Barta and Temple with polynomials for a quadratic potential in a disc

(a) A particle in the unit disc, with ψ = 0 on the boundary, has H = −∇² + V with V = −4r² (ħ²/2m = 1). E₀ is its lowest energy with angular momentum ℓ = 1. Enclose E₀.
(b) As in (a), with V = −20r².

Bounds are rounded outwards (lower ones down, upper ones up), the second level without V is rounded down, and energy variances are rounded up. Gaps and percentages come from the rounded numbers as printed.

(a) Writing ψ = re^(iθ)f(r) makes f a radial function in 4 dimensions, with ∇²f = f″ + 3f′/r and weight r³.

If f > 0 inside, Barta's inequality gives E₀ ≥ inf U, where U = Hf/f.

For f = (1 − r²)(1 − r²/2) = 1 − 3r²/2 + r⁴/2, Hf = 12 − 16r² + 6r⁴ − 2r⁶, and
  (2 − r²)(U − 12) = 4r² + 4r⁴ ≥ 0
so E₀ ≥ 12.

For f = (1 − r²)(1 − 17r²/25 + 3r⁴/25) = 1 − 42r²/25 + 4r⁴/5 − 3r⁶/25, Hf = 336/25 − 116r²/5 + 312r⁴/25 − 16r⁶/5 + 12r⁸/25, and
  (25 − 17r² + 3r⁴)(U − 133/10) = 7/2 − 179r²/10 + 281r⁴/10 − 12r⁶ = (r² − 2/5)²(9099/680 − 12r²) + (3481/680)(r² − 152/295)² ≥ 0
so E₀ ≥ 133/10 = 13.3.

Without V the second level of this sector is j² > 49, with j the second zero of the Bessel function of order 1. As
  V + 4 = 4 − 4r² = 4(1 − r²) ≥ 0
H's second level is E₁ ≥ 49 − 4 = 45 = ρ. If E₁ ≥ ρ, then (H − E₀)(H − ρ) ≥ 0, so a state of mean energy η < ρ and variance σ² gives Temple's bounds η − σ²/(ρ − η) ≤ E₀ ≤ η.

For f = 1 − 33r²/20 + 3r⁴/4 − r⁶/10, (H − 13)f = 1/5 − 11r²/20 + 33r⁴/20 − 17r⁶/10 + 2r⁸/5. Averaging over the normalized measure, ⟨rⁿ⟩ = 4/(n + 4). Then
  ‖f‖² = ⟨1 − 33r²/10 + 1689r⁴/400 − 107r⁶/40 + 357r⁸/400 − 3r¹⁰/20 + r¹²/100⟩ = 1 − 11/5 + 1689/800 − 107/100 + 119/400 − 3/70 + 1/400 = 551/5600
  (f, (H − 13)f) = ⟨1/5 − 22r²/25 + 1083r⁴/400 − 971r⁶/200 + 1799r⁸/400 − 21r¹⁰/10 + 47r¹²/100 − r¹⁴/25⟩ = 1/5 − 44/75 + 1083/800 − 971/500 + 1799/1200 − 3/5 + 47/400 − 2/225 = 1183/36000
  ‖(H − 13)f‖² = ⟨1/25 − 11r²/50 + 77r⁴/80 − 499r⁶/200 + 1901r⁸/400 − 121r¹⁰/20 + 421r¹²/100 − 34r¹⁴/25 + 4r¹⁶/25⟩ = 1/25 − 11/75 + 77/160 − 499/500 + 1901/1200 − 121/70 + 421/400 − 68/225 + 4/125 = 3643/252000
so η = 13 + (1183/36000)/(551/5600) = 330616/24795 and σ² = (3643/252000)/(551/5600) − (8281/24795)² < 0.0354. Thus E₀ ≥ 330616/24795 − 0.0354/(45 − 330616/24795) > 13.33286.

So 13.33286 ≤ E₀ ≤ 13.33398, a gap of 0.0076% of the kinetic energy (14.7). Numerically (uncertified) E₀ ≈ 13.333209. On the same scale the lower bounds 12.00000, 13.30000 and 13.33286 miss it by 9.1%, 0.23% and 0.0024%, and the upper by 0.0052%.

(b) For f = (1 − r²)(1 − r²/3) = 1 − 4r²/3 + r⁴/3, Hf = 32/3 − 28r² + 80r⁴/3 − 20r⁶/3, and
  (1 − r)(1 + r)(3 − r²)(U − 47/8) = 115/8 − 121r²/2 + 593r⁴/8 − 20r⁶ = (r² − 1/2)²(511/10 − 20r²) + (121/40)(r² − 8/11)² ≥ 0
so E₀ ≥ 47/8 = 5.875.

For f = (1 − r²)(1 − r⁴/3) = 1 − r² − r⁴/3 + r⁶/3, Hf = 8 − 12r² + 4r⁴ + 20r⁶/3 − 20r⁸/3, and
  (3 − r⁴)(U − 43/6) = 5/2 − 12r² + 43r⁴/6 + 20r⁶ = (r² − 1/3)²(221/12 + 20r²) + (25/12)(r² − 7/15)² ≥ 0
so E₀ ≥ 43/6 > 7.1666.

As
  V + 20 = 20 − 20r² = 20(1 − r²) ≥ 0
H's second level is E₁ ≥ 49 − 20 = 29 = ρ.

For f = 1 − 9r²/8 − r⁴/8 + r⁶/4, (H − 8)f = 1 − 8r² + 23r⁴/2 + r⁶/2 − 5r⁸. Averaging over the normalized measure, ⟨rⁿ⟩ = 4/(n + 4). Then
  ‖f‖² = ⟨1 − 9r²/4 + 65r⁴/64 + 25r⁶/32 − 35r⁸/64 − r¹⁰/16 + r¹²/16⟩ = 1 − 3/2 + 65/128 + 5/16 − 35/192 − 1/56 + 1/64 = 365/2688
  (f, (H − 8)f) = ⟨1 − 73r²/8 + 163r⁴/8 − 179r⁶/16 − 9r⁸ + 135r¹⁰/16 + 3r¹²/4 − 5r¹⁴/4⟩ = 1 − 73/12 + 163/16 − 179/40 − 3 + 135/56 + 3/16 − 5/18 = −127/2520
  ‖(H − 8)f‖² = ⟨1 − 16r² + 87r⁴ − 183r⁶ + 457r⁸/4 + 183r¹⁰/2 − 459r¹²/4 − 5r¹⁴ + 25r¹⁶⟩ = 1 − 32/3 + 87/2 − 366/5 + 457/12 + 183/7 − 459/16 − 10/9 + 5 = 307/5040
so η = 8 + (−127/2520)/(365/2688) = 41768/5475 and σ² = (307/5040)/(365/2688) − (2032/5475)² < 0.311. Thus E₀ ≥ 41768/5475 − 0.311/(29 − 41768/5475) > 7.6143.

So 7.6143 ≤ E₀ ≤ 7.6289, a gap of 0.097% of the kinetic energy (15.1). Numerically (uncertified) E₀ ≈ 7.62552. On the same scale the lower bounds 5.8750, 7.1666 and 7.6143 miss it by 12%, 3.0% and 0.074%, and the upper by 0.022%.